Weighted clusters for the spin-1/2 ring-exchange model on the J₁–J₂ kagome lattice, J = (1, 0.4), K = 0.3

Spins 1/2 sit on the infinite J₁–J₂ kagome lattice. Its 2D cell has three sites (A1 to A3), and A2(1,−1) is A2 shifted by (1,−1) cells. Each cell's twelve bonds form two symmetry classes:
class 1, J₁ = 1: A1–A2, A1–A2(1,−1), A1–A3, A1–A3(0,−1), A2–A3, A2–A3(−1,0) (first neighbours, making a connected net)
class 2, J₂ = 0.4: A1–A2(1,0), A1–A2(0,−1), A1–A3(−1,0), A1–A3(1,−1), A2–A3(0,−1), A2–A3(−1,1) (second neighbours, making separate nets)
H = Σ J Sᵢ·Sⱼ + K Σ R counts each bond once, with K = 0.3 and ħ = 1. Each cell has a term R on the rings A1–A2–A1(0,1)–A2(1,0), A1–A3(0,−1)–A1(1,−1)–A3(1,−1) and A2–A3(0,−1)–A2(1,−1)–A3. It is the cyclic permutation of the four spins plus its inverse. Bound the ground-state energy per site, e.

Bounds are rounded outwards (lower ones down, upper ones up). Unless stated otherwise, gaps and percentages come from the printed numbers.

Let c₁, c₂ be the means of ⟨S·S⟩ over each class and r that of ⟨R⟩ over the rings. Then e = 2c₁ + 0.8 c₂ + 0.3 r. One bond has S·S = −3/4, 1/4 at total spin 0, 1, with levels −0.75, 0.25 in class 1; −0.3, 0.1 in class 2. R lies between −2 and 2. Term by term, e ≥ −2 × 0.75 − 2 × 0.3 − 0.6 = −2.7000.

Any state bounds e from above. These repeat a unit along the given cell vectors, perhaps with commuting or disjoint gates on top, so that interval arithmetic can evaluate them on the infinite lattice.
optimized unit | repeated by | e ≤
three unentangled spins | (1,0) (0,1) | −0.3125 + 10⁻⁶
two 12-site clusters | (2,0) (2,−4) | −0.5649
two 12-site clusters joined by four 4-site gates | (2,0) (2,−4) | −0.5656

For Anderson's cluster bound, spread one cell's total couplings, 6 for c₁, 2.4 for c₂ and 0.9 for r, over the matching terms in a cluster, to make an operator W. Averaged over its symmetry copies, ⟨W⟩ = 3e in the ground state, so e ≥ λ/3 for its lowest eigenvalue λ. The weights can be tuned, and other terms added with weights that cancel over equivalent places, since neither changes that average. These are six of 49 clusters tried with tuned weights, each the best trade-off of bound and simplicity in its size range, except IV, picked as a weaker contrast:
I, A1 with five of its eight neighbours: A1, A2, A3(0,−1), A2(1,−1), A3, A2(0,−1)
II, a class-1 triangle with four of its twelve neighbours: A1, A2, A3, A1(0,1), A3(0,−1), A2(1,0), A2(1,−1)
III, a class-1 bond with seven of its eleven neighbours and two further sites: A1, A2, A3, A3(−1,0), A3(0,−1), A1(−1,1), A2(1,−1), A1(0,1), A2(1,0), A1(1,0), A2(0,1)
IV, a class-2 triangle with nine of its 15 neighbours: A1, A2(1,0), A3(1,−1), A3, A1(1,0), A2(1,−1), A2, A1(0,1), A3(1,0), A3(0,−1), A1(1,−1), A2(2,−1)
V, A1 with its eight neighbours and four further sites: A1, A2, A3, A3(0,−1), A2(1,−1), A2(1,0), A2(0,−1), A3(−1,0), A3(1,−1), A1(0,1), A1(0,−1), A1(1,−1), A1(−1,1)
VI, A1 with its eight neighbours and six further sites: A1, A2, A3, A3(0,−1), A2(1,−1), A1(1,0), A1(−1,0), A2(1,0), A2(0,−1), A3(−1,0), A3(1,−1), A1(0,1), A1(0,−1), A1(1,−1), A1(−1,1)

The table has certified lower bounds on e, with the number of free weights in brackets. The gap is from a row's best bound to the best trial state's energy, relative to 0.6406, that state's depth below the infinite-temperature energy 0.075.
cluster | sites | bonds by class | equal weights | tuned weights | added pair terms | added four-site terms | gap | seconds
I | 6 | 7+3 | −1.1977 | −1.1260 (8) | −1.1058 (10) | −0.9706 (25) | 63% | <0.1
II | 7 | 9+4 | −1.0613 | −0.9863 (5) | −0.9798 (6) | −0.8872 (15) | 50% | <0.1
III | 11 | 14+10 | −0.9711 | −0.7910 (12) | −0.7807 (23) | not run | 34% | 0.6
IV | 12 | 18+12 | −0.9158 | −0.8230 (2) | none free | −0.7750 (5) | 33% | 0.6
V | 13 | 18+12 | −0.8684 | −0.7526 (8) | −0.7444 (15) | not run | 28% | 1
VI | 15 | 22+16 | −0.8492 | −0.7448 (10) | −0.7355 (22) | not run | 27% | 10
On VI, tuned weights close 37% of the gap from −0.8492 and added pair terms 3.3%.

Number the sites of VI from 1 to 15. Each row's terms share its weight evenly.
for | terms | equal weight | mean in a ground state of that W | tuned weight
c₁ | 1–2, 1–3, 1–4, 1–5 | 12/11 | −0.134 | 2.73
c₁ | 2–3, 4–5 | 6/11 | −0.225 | 0.34
c₁ | 2–10, 3–8, 4–9, 5–11 | 12/11 | 0.001 | 1.47
c₁ | 2–15, 3–12, 4–13, 5–14 | 12/11 | −0.162 | 0.97
c₁ | 6–8, 6–11, 7–9, 7–10 | 12/11 | −0.347 | 0.46
c₁ | 8–12, 9–13, 10–15, 11–14 | 12/11 | −0.470 | 0.03
c₂ | 1–8, 1–9, 1–10, 1–11 | 0.6 | −0.141 | 1.31
c₂ | 2–4, 3–5 | 0.3 | −0.182 | 0.46
c₂ | 2–7, 3–6, 4–7, 5–6 | 0.6 | −0.151 | 0.5
c₂ | 2–12, 3–15, 4–14, 5–13 | 0.6 | −0.165 | −0.03
c₂ | 8–11, 9–10 | 0.3 | 0.082 | 0.16
r | 1–2–12–8, 1–4–14–11, 13–9–1–5, 15–10–1–3 | 0.72 | −0.971 | 0.69
r | 2–4–5–3 | 0.18 | −1.154 | 0.21
Equal weights let c₁ be −0.470 on 8–12 but 0.001 on the equivalent 2–10. Tuning gives these two terms the weights 0.0075 and 0.37, and both means become −0.193 in a mixture of the tuned W's lowest states. For total Sᶻ = 1/2, 3/2, 5/2, 7/2, 9/2, W's lowest levels are −2.2344, −2.2344, −2.1758, −1.9160, −1.6279, and no other sector goes below the least of them. With these rounded weights, interval Cholesky factorization proves W ≥ −2.2344, so e ≥ −0.7448.

That optimum still tells apart operators that the lattice makes equivalent. Added terms equalize the sets (a), (b) and (c) in turn, each the best of up to four tried, using eight of the twelve further free weights.
set | added terms | mean just before its turn | weight
(a) | S·S on 2–6, 3–7, 4–6, 5–7 | −0.086 | −0.02
(a) | S·S on 2–11, 3–9, 4–8, 5–10 | −0.042 | 0.28
(a) | S·S on 2–13, 3–14, 4–15, 5–12 | −0.032 | 0.08
(a) | S·S on 8–14, 9–15, 10–13, 11–12 | −0.120 | −0.25
(a) | S·S on 8–15, 9–14, 10–12, 11–13 | −0.067 | −0.09
(b) | S·S on 1–12, 1–13, 1–14, 1–15 | 0.127 | −0.38
(b) | S·S on 2–5, 3–4 | 0.143 | 0.17
(b) | S·S on 2–8, 3–10, 4–11, 5–9 | 0.169 | 0.13
(b) | S·S on 6–12, 6–14, 7–13, 7–15 | 0.182 | 0.08
(c) | S·S on 2–14, 3–13, 4–12, 5–15 | −0.080 | 0.08
(c) | S·S on 8–10, 9–11 | −0.106 | −0.08
The 13 earlier weights are now 2.91, 0.51, 1.36, 1.01, 0.33, −0.12, 1.34, 0.51, 0.59, −0.08, 0.04, 0.7, 0.2. With this rounding, W ≥ −2.2083, so e ≥ −0.7361, a gain of 0.0087. With unrounded weights, the three steps bring 58%, 38% and 4% of the gain. The table's −0.7355 comes from a separate certificate, with all 22 free weights tuned to seven decimals.

The best lower bound is the table's entry for VI with added pair terms, whose certificate isn't printed. So −0.7355 ≤ e ≤ −0.5656, which is 0.2531 to 0.4230 below the unentangled state's −0.3125. Diagonalizing 18 sites with periods (2,−2) (1,2) gives an uncertified −0.6848.
uncertified mean | optimum of cluster VI | best trial state | difference × coefficient in e
c₁ | −0.1907 | −0.1757 | 0.0300
c₂ | −0.1352 | −0.0741 | 0.0489
r | −0.8196 | −0.5167 | 0.0909
The last column adds up to 0.1698, which differs from cluster VI's gap of 0.1699 owing to rounding.

Retuning cluster V, without added terms, at other values of K gives these bounds, beside its uncertified means:
K | e ≥ | c₁ | c₂ | r
−0.3 | −0.7116 | −0.15 | −0.13 | 0.99
−0.1 | −0.5425 | −0.18 | −0.17 | 0.51
0.1 | −0.6058 | −0.21 | −0.15 | −0.66
0.5 | −0.9224 | −0.18 | −0.15 | −0.89
0.7 | −1.1118 | −0.15 | −0.14 | −0.99
1.1 | −1.5263 | −0.13 | −0.12 | −1.07
Used as a trial state at another K, the original ground state has energy e + (r)(K − 0.3), which can't be below that row's bound. Since e ≤ −0.5656, K = 1.1 gives r ≥ (−1.5263 + 0.5656)/0.8 ≥ −1.201 and K = −0.1 gives r ≤ (−0.5425 + 0.5656)/(−0.4) ≤ −0.057.